A quadrilateral in the magnetic field B = 8

The vertices are (0, 0), (2, 0), (4, 1) and (1, 1). Bound the lowest eigenvalue λ₁ of the continuum (−i∇ − A)², with curl A = B and hard walls.

Bounds, including that on |A|, are rounded outwards (lower ones down, upper ones up). Percentages come from the printed bounds.

The flux is 8×2.5/2π = 3.18 quanta. Take A = B(0.1x − 0.8y + 0.3, 0.2x − 0.1y − 0.4).

corner | A/B | squared
(0, 0) | (0.3, −0.4) | 0.25
(2, 0) | (0.5, 0) | 0.25
(4, 1) | (−0.1, 0.3) | 0.1
(1, 1) | (−0.4, −0.3) | 0.25

So |A| ≤ 0.5B, and by the triangle inequality no √λₙ moves faster than 0.5 per unit of B. If the bound so carried for level n exceeds Ritz value n − 1, Lehmann–Goerisch restores tight lower bounds below n. Each step thus spends at least one level. At B = 0, where Lehmann–Goerisch starts the chain from Liu's bound on a higher level, 12.608 ≤ λ₁ ≤ 12.609. Each row carries one bound to the next field, checks it against the Ritz value below it, and encloses λ₁ there.

at the old B | new B | carried bound | Ritz | λ₁
λ₁₇ ≥ 117.9 | 0.65 | (√117.9 − 0.325)² ≥ 110.9 | λ₁₆ ≤ 109.2 | 12.61 to 12.62
λ₁₆ ≥ 108.2 | 0.85 | (√108.2 − 0.1)² ≥ 106.1 | λ₁₅ ≤ 104.9 | 12.62 to 12.63
λ₁₅ ≥ 104.0 | 1.1 | (√104.0 − 0.125)² ≥ 101.4 | λ₁₄ ≤ 100.5 | 12.63 to 12.64
λ₁₄ ≥ 99.64 | 1.5 | (√99.64 − 0.2)² ≥ 95.68 | λ₁₃ ≤ 94.21 | 12.66 to 12.67
λ₁₃ ≥ 93.55 | 1.85 | (√93.55 − 0.175)² ≥ 90.19 | λ₁₂ ≤ 89.63 | 12.69 to 12.70
λ₁₂ ≥ 89.08 | 2.3 | (√89.08 − 0.225)² ≥ 84.88 | λ₁₁ ≤ 84.29 | 12.74 to 12.75
λ₁₁ ≥ 83.75 | 3.25 | (√83.75 − 0.475)² ≥ 75.28 | λ₁₀ ≤ 74.98 | 12.87 to 12.88
λ₁₀ ≥ 74.54 | 3.8 | (√74.54 − 0.275)² ≥ 69.86 | λ₉ ≤ 69.54 | 12.96 to 12.97
λ₉ ≥ 69.18 | 4.75 | (√69.18 − 0.475)² ≥ 61.50 | λ₈ ≤ 60.87 | 13.17 to 13.18
λ₈ ≥ 60.79 | 5.35 | (√60.79 − 0.3)² ≥ 56.20 | λ₇ ≤ 55.65 | 13.32 to 13.33
λ₇ ≥ 55.36 | 6.3 | (√55.36 − 0.475)² ≥ 48.51 | λ₆ ≤ 48.21 | 13.59 to 13.60
λ₆ ≥ 48.08 | 6.6 | (√48.08 − 0.15)² ≥ 46.02 | λ₅ ≤ 45.57 | 13.68 to 13.69
λ₅ ≥ 45.44 | 7.95 | (√45.44 − 0.675)² ≥ 36.79 | λ₄ ≤ 36.54 | 14.16 to 14.17
λ₄ ≥ 36.45 | 8 | (√36.45 − 0.025)² ≥ 36.14 | λ₃ ≤ 27.93 | 14.1825 to 14.1831

After 14 steps with 726 quintic functions (2.5 s), 14.1825 ≤ λ₁ ≤ 14.1831, a width of 0.038% of the magnetic shift, which is about 14.1831 − 12.608 = 1.5751. Also 20.16 ≤ λ₂ ≤ 20.18 and 27.91 ≤ λ₃ ≤ 27.93. The Landau bound λ₁ ≥ B reaches 56% of λ₁, and the diamagnetic bound, which is the field-free 12.608, reaches 89%. Uncertified, the field-free state has the position covariance C ≈ [0.137, 0.0090; 0.0090, 0.0320], so its shift B² det C/tr C ≈ 1.63 in the best linear gauge is 1.03 times the true one.